Lower bounds from spin-reflection positivity for a C₁₁H₁₁ radical with one square in the Pariser–Parr–Pople model

The molecule is C₁₁H₁₁, with the SMILES [CH2]C(=C)C(C=C)=CC1=CC=C1. Its 11 carbons, numbered in that order, have one π orbital each, and the 11 bonds are 1–2–3, 4–5–6, 7–8–9–10–11, 2–4, 4–7 and 8–11. The Hamiltonian is H = −t Σ hᵢⱼ + U Σ nᵢ↑nᵢ↓ + Σ Vᵢⱼ(nᵢ − 1)(nⱼ − 1), where hᵢⱼ = Σσ (c†ᵢσ cⱼσ + h.c.) hops along a bond. Here t = 2.4 eV and U = 8 eV. The geometry is idealized as flat, with bonds of 1.4 Å, regular rings, radial bonds from the rings and 120° angles in the chains; 1–2–4–5, 7–4–5–6, 2–4–7–8 and 4–7–8–11 are trans. The last sum has each pair of atoms once. At r Å apart, Vᵢⱼ is the screened form U/(2√(1 + 0.6117r²)) rounded to 0.01 eV, which at the shortest distances gives 2.70 eV at 1.40 Å, 2.17 eV at 1.98 Å and 1.87 eV at 2.42 Å.

E(M) is the lowest energy of this finite lattice model with 11 π electrons and Sᶻ = M, that is, with total spin at least M. We certify these energies and the spin gap.

Bounds are rounded outwards (lower ones down, upper ones up), unless marked ≈. Differences and percentages come from the printed numbers, and errors marked < are rounded up.

Atoms 1, 3, 4, 6, 8 and 10 form one sublattice, against five in the other, and we start from half the difference, M = 1/2. Exchange particles and holes for the down spins, with a sign on one sublattice. A state becomes a 462×462 matrix W, indexed by the occupations a of six up electrons and b of six down holes. H acts as L(W) = TW + WT + D∘W, where T is the spinless hopping, ∘ multiplies entries, and D(a, b) = ½Σᵢⱼ Vᵢⱼ(aᵢ − bᵢ)(aⱼ − bⱼ) with Vᵢᵢ = 8 eV. Moving one electron from atom 1 to 2 costs D = 8 − 2.7 = 5.3 eV. The matrix V has no eigenvalue below 4.61 eV, so the cross term −a·Vb is minus a Gram matrix.

Replacing a Hermitian W by |W| can't raise that term and changes no other, so some lowest state has W₀ ⪰ 0 (Lieb). If W ≻ 0 and L(W) ⪰ eW, then E(1/2) tr(W₀W) = tr(W₀L(W)) ≥ e tr(W₀W). This matrix form of Barta's bound needs only 462×462 factorizations for 213,444 amplitudes. The Hückel levels are ±5.424, ±4.671, ±2.914, ±1.907 and 0 (three times) eV. W = 1 has L(W) = 2T, so the lowest six give e ≈ 2×(−14.916) = −29.832 eV. The best determinant found gives −17.71091 eV and a converged Lanczos vector −19.19694 eV. Errors below are measured from the latter, as shares of the correlation energy between the two, 1.48603 eV.

The matrix exp(−βT) is a projected spin-density-wave state, and multiplying its entries by exp(−gD), a Jastrow factor, keeps it positive (β and g are in 1/eV). With tr W² = 1 and δ = 10⁻⁷ added to the diagonal, the largest e and the Rayleigh quotient bracket E(1/2) (a dash is below −100):

β | g = 0 | g = 0.02 | g = 0.05 | g = 0.07 | g = 0.1
0.2 | [−21.6, −16.2] | [−21.7, −15.6] | [−22.4, −14.6] | [−22.9, −13.7] | [−23.6, −12.4]
0.4 | [–, −17.9] | [−54, −18.31] | [−20.7, −18.30] | [−20.5, −18.0] | [−21.3, −17.2]
0.5 | [–, −17.8] | [−81, −18.36] | [−24.3, −18.69] | [−20.14, −18.60] | [−20.8, −18.0]
1 | [–, −16.8] | [–, −17.7] | [−48, −18.64] | [−34, −18.90] | [−27.1, −18.84]
2 | [–, −16.4] | [–, −17.4] | [−77, −18.37] | [−61, −18.71] | [−48, −18.75]
5 | [–, −16.4] | [–, −17.3] | [–, −18.32] | [–, −18.67] | [–, −18.73]

The best lower bound here, at β = 0.5 and g = 0.07, errs by 63%, and the best upper bound, at β = 1 and g = 0.07, by 20%. The latter state's own lower bound is worse than that of W = 1. Lanczos vectors grown from W = 1 needn't be positive, so δ is tuned for their lower bounds.

steps | least eigenvalue of W | δ | E(1/2) ≥ | error | E(1/2) ≤ | error
4 | −0.02 | 0.03 | −22.14 | 198% | −16.448 | 185%
8 | −0.007 | 0.1 | −21.44 | 151% | −18.911 | 19%
12 | −0.002 | 0.03 | −23.17 | 267% | −19.137 | 4.0%
16 | −7×10⁻⁴ | 0.01 | −23.36 | 280% | −19.162 | 2.4%
24 | −3×10⁻⁴ | 0.003 | −20.30 | 74% | −19.1920 | 0.33%
32 | −3×10⁻⁴ | 0.001 | −20.64 | 97% | −19.1955 | 0.097%
48 | −2×10⁻⁶ | 3×10⁻⁵ | −19.222 | 1.7% | −19.19694 | <0.0007%

After 117 Lanczos steps, W's eigenvalues begin 0.707, 0.501, 0.211, 0.178 and 0.154. With δ = 10⁻⁹ it proves −19.19695 ≤ E(1/2) ≤ −19.19694 eV, in 3.7 s. Other sectors go the same way.

M | size of W | free electrons | E(M) ≥ | E(M) ≤ | E(M) − E(M − 1)
1/2 | 462 | −29.832 | −19.1970 | −19.1969 | –
3/2 | 330 | −29.832 | −18.9535 | −18.9534 | [0.2434, 0.2436]
5/2 | 165 | −26.018 | −16.5086 | −16.5085 | [2.4448, 2.4450]
7/2 | 55 | −20.190 | −12.9251 | −12.9250 | [3.5834, 3.5836]
9/2 | 11 | −10.848 | −6.7794 | −6.7793 | [6.1456, 6.1458]
11/2 | 1 | 0.000 | 0.0000 | 0.0000 | [6.7793, 6.7794]

So the ground state is a doublet, and the lowest state of higher spin is 0.2434 to 0.2436 eV above it, against 0.000 eV for free electrons.